Intermediate Hamiltonians for an algebraically screened charge

In the continuum in three dimensions, H = −½∇² + V(r) in atomic units, with V(r) = −1/(r(1 + 0.2r)³). Bound the lowest level E with ℓ = 0, by splitting off a solvable Coulomb Hamiltonian H₀ and projecting the rest on N functions. Errors, in brackets, are relative to the binding energy.

Bounds are rounded outwards (lower ones down, upper ones up), and the Sturmians' κ and Z in the safe direction. Errors come from the printed numbers.

Write H = H₀ + W with W > 0. By Cauchy–Schwarz, W ≥ Σ|i⟩(B⁻¹)ᵢⱼ⟨j| for any N functions, where Bᵢⱼ = ⟨i|1/W|j⟩. Bazley takes H₀'s lowest eigenstates, so the levels are bounded below by those of an N×N matrix, but capped at the first level of H₀ that is left out. Ritz's upper bound uses ⟨i|W|j⟩ in place of B⁻¹. Integrals and eigenvalues are enclosed in interval arithmetic, and errors are measured from the middle of a validated node count's interval. The tables give that matrix's lowest eigenvalue, the cap, and the resulting bounds.

For ℓ = 0, −0.1337203 < E < −0.1337202. The base potential −1/r leaves W = (1 − 125/(5 + r)³)/r. H₀'s levels begin −0.5, −1/8 and −1/18, and its first two reduced radial functions are r e^(−r) and (1 − r/2)r e^(−r/2). In the first, ⟨1/W⟩ ≈ 2.77274, whose inverse 0.360654 replaces ⟨W⟩ ≈ 0.380004. For N = 2, with normalized functions, B ≈ [[2.77274, −0.458203], [−0.458203, 6.67327]] and B⁻¹ ≈ [[0.364793, 0.0250476], [0.0250476, 0.151571]].
N | matrix's lowest | cap | lower | Ritz
1 | −0.13935 | −1/8 | −0.1394 (4.2%) | −0.119 (11%)
2 | −0.13900 | −1/18 | −0.1390 (3.9%) | −0.1292 (3.4%)
3 | −0.13879 | −1/32 | −0.1388 (3.8%) | −0.1301 (2.7%)
4 | −0.13870 | −0.02 | −0.1387 (3.7%) | −0.1304 (2.5%)
6 | −0.13862 | −1/98 | −0.1387 (3.7%) | −0.1306 (2.3%)

Bound Coulomb states are not complete, but the Sturmians Sₙ, which are r e^(−κr) times Laguerre polynomials orthonormal in the weight 1/r, are. With a base −Z/r, they make H₀ + ½κ² diagonal, with entries κ(n + 1) − Z for n = 0, 1, …. Projecting W on Sₙ/r then proves E ≥ −½κ² if that diagonal plus B⁻¹ is positive, and no omitted entry is negative. Any Z ≥ 1 keeps W positive, and Z is taken about as large as the omitted entries allow. The Ritz column uses its own κ, at which −½κ² is its result. For N = 1, κ = 0.558 and Z = 1.11 give the entries −0.552 and 0.006, and B⁻¹ ≈ 0.552267 lifts the first to 0.00027. For N = 2, κ = 0.523 and Z = 1.56 give the entries −1.037, −0.514 and 0.009. Then B ≈ [[0.9395169, 0.1633062], [0.1633062, 0.8689445]], and the sum [[0.0633209, −0.206790], [−0.206790, 0.675685]] has determinant 0.000023.
N | κ | Z | lower | Sturmian Ritz | time
1 | 0.558 | 1.11 | −0.156 (17%) | −0.057 (57%) | 60 ms
2 | 0.523 | 1.56 | −0.1368 (2.3%) | −0.117 (13%) | 0.2 s
3 | 0.5187 | 2 | −0.13453 (0.61%) | −0.1296 (3.1%) | 0.4 s
4 | 0.51751 | 2.5 | −0.13391 (0.14%) | −0.1325 (0.91%) | 0.4 s
6 | 0.517167 | 3.6 | −0.133731 (0.0080%) | −0.13360 (0.090%) | 0.7 s
From below, two Sturmians beat the best result with six bound states.